Rydberg blockade on a 7×3 array, at detuning Δ = 1

21 atoms sit on a square grid of spacing 1:
  1  2  3
  4  5  6
  7  8  9
 10 11 12
 13 14 15
 16 17 18
 19 20 21
A radius of 1.6 blockades 56 pairs. No such pair may be doubly excited. In units of half the Rabi frequency, H = −Σ σˣᵢ − Δk on the allowed configurations, where k counts excited atoms and Δ = 1. Bound the lowest energy E₀.

Bounds, including those on Hψ/ψ, ⟨k⟩ and the cliques' levels, are rounded outwards (lower ones down, upper ones up). Widths come from the printed bounds.

Keeping the blockade only inside the cliques {1,2,4,5}, {3}, {6,8,9}, {7,10}, {11,12,14,15}, {13}, {16,17,19,20}, {18,21} enlarges the space, which can only lower the energy. Each clique is then a superatom whose drive grows as √size, with lowest level −(1 + √(1 + 4×4))/2 > −2.562, −(1 + √(1 + 4×3))/2 > −2.303, −(1 + √(1 + 4×2))/2 = −2 and −(1 + √(1 + 4×1))/2 > −1.619, so E₀ ≥ −3×2.562 − 2.303 − 2×2 − 2×1.619 = −17.227.

Off-diagonal elements are ≤ 0, so E₀ ≥ min Hψ/ψ for any ψ > 0 (Barta). The N(k) configurations with k excitations leave at most F(k) atoms free to be excited. Take ψ = 0.83ᵏ. Then Hψ/ψ (last column) is lowest for an excited set that leaves the most free:
k | N | such a set | its free atoms | F | −k/0.83 − k − 0.83F ≥
0 | 1 | {} | {1…21} | 21 | −17.43
1 | 21 | {1} | {3,6…21} | 17 | −16.32
2 | 154 | {1,3} | {7…21} | 15 | −16.86
3 | 490 | {1,3,7} | {9,12…21} | 11 | −15.75
4 | 726 | {1,3,7,9} | {13…21} | 9 | −16.29
5 | 522 | {1,3,7,9,13} | {15,18,19,20,21} | 5 | −15.18
6 | 176 | {1,3,7,9,13,15} | {19,20,21} | 3 | −15.72
7 | 24 | {1,3,7,9,13,15,19} | {21} | 1 | −16.27
8 | 1 | {1,3,7,9,13,15,19,21} | {} | 0 | −17.64
So this ψ gives E₀ ≥ −17.64. From above, ψ = 0.9ᵏ weights the rows by N×0.81ᵏ ≈ 1, 17.0, 101, 260, 313, 182, 49.7, 5.49, 0.185. The unrounded weights give ⟨k⟩ ≥ 3.764488, so E₀ ≤ −(1 + 2/0.9)⟨k⟩ ≤ −12.13.

Now let ψ be any function of k. Barta gives E₀ ≥ −15.82 if every ratio r(k) = ψ(k+1)/ψ(k) has F(k)r(k) ≤ 15.82 − k − k/r(k−1). Rounding each down:
  r(0) = 15.82/21 → 0.753
  r(1) = (15.82 − 1 − 1/0.753)/17 → 0.793
  r(2) = (15.82 − 2 − 2/0.793)/15 → 0.753
  r(3) = (15.82 − 3 − 3/0.753)/11 → 0.803
  r(4) = (15.82 − 4 − 4/0.803)/9 → 0.759
  r(5) = (15.82 − 5 − 5/0.759)/5 → 0.846
  r(6) = (15.82 − 6 − 6/0.846)/3 → 0.909
  r(7) = (15.82 − 7 − 7/0.909)/1 → 1.119
and finally 15.82 − 8 − 8/1.119 ≈ 0.67 ≥ 0. This is a tridiagonal eigenproblem with squared off-diagonals (k+1)F(k) = 21, 34, 45, 44, 45, 30, 21, 8. Rayleigh's upper bound replaces F(k) by its mean (k+1)N(k+1)/N(k), giving 21, 2²×154/21 ≈ 29.3, 3²×490/154 ≈ 28.6, 4²×726/490 ≈ 23.7, 5²×522/726 ≈ 18.0, 6²×176/522 ≈ 12.1, 7²×24/176 ≈ 6.68, 8²×1/24 ≈ 2.67.

Or each excited atom brings its own factor:
atoms | neighbours | factor | true occupation ≈
1, 3, 19, 21 | 1: {2,4,5} | 1.12 | 0.61
2, 20 | 2: {1,3,4,5,6} | 0.36 | 0.02
4, 6, 16, 18 | 4: {1,2,5,7,8} | 0.66 | 0.04
7, 9, 13, 15 | 7: {4,5,8,10,11} | 1.12 | 0.55
10, 12 | 10: {7,8,11,13,14} | 0.66 | 0.05
5, 17 | 5: {1,2,3,4,6,7,8,9} | 0.25 | 0.001
8, 14 | 8: {4,5,6,7,9,10,11,12} | 0.36 | 0.02
11 | 11: {7,8,9,10,12,13,14,15} | 0.25 | 0.002
Of the 2115 configurations, none is worse than the first of these three:
  {1,3,7,9,13,15,19,21} excited, none free: −8 − 8/1.12 ≥ −15.143
  {1,3,7,9,13,15,20} excited, none free: −7 − 6/1.12 − 1/0.36 ≥ −15.135
  {1,3,7,9,14,19,21} excited, none free: −7 − 6/1.12 − 1/0.36 ≥ −15.135
So E₀ ≥ −15.143, against −17.64 with one factor.

Barta's and Rayleigh's bounds, each optimized separately, with parameters counted after symmetry and widths relative to the 5.431 that driving provably gains below −8:
  ψ(k), from the two tridiagonal eigenvalues (8 parameters): [−15.8108, −12.2664], 65%
  a factor per excited atom (8 parameters): [−15.1192, −13.3924], 32%
  × a function of k (15 parameters): [−14.3807, −13.4030], 18%
  × a factor per free atom (22 parameters, 0.1 s): [−13.6740, −13.4271], 4.5%
  × pair factors at distance 2 in the blockade graph (39 parameters, 0.3 s): [−13.5388, −13.4284], 2.0%
  eigenvector (all 2115 configurations): [−13.4311, −13.4310]

Eigenvectors also give E₀ ≥ −12.2647 at Δ = 0.75 and −14.7521 at 1.25. By concavity in Δ, the ground state's ⟨k⟩ lies between 4(13.431 − 12.2647) = 4.6652 and 4(14.7521 − 13.431) = 5.2844.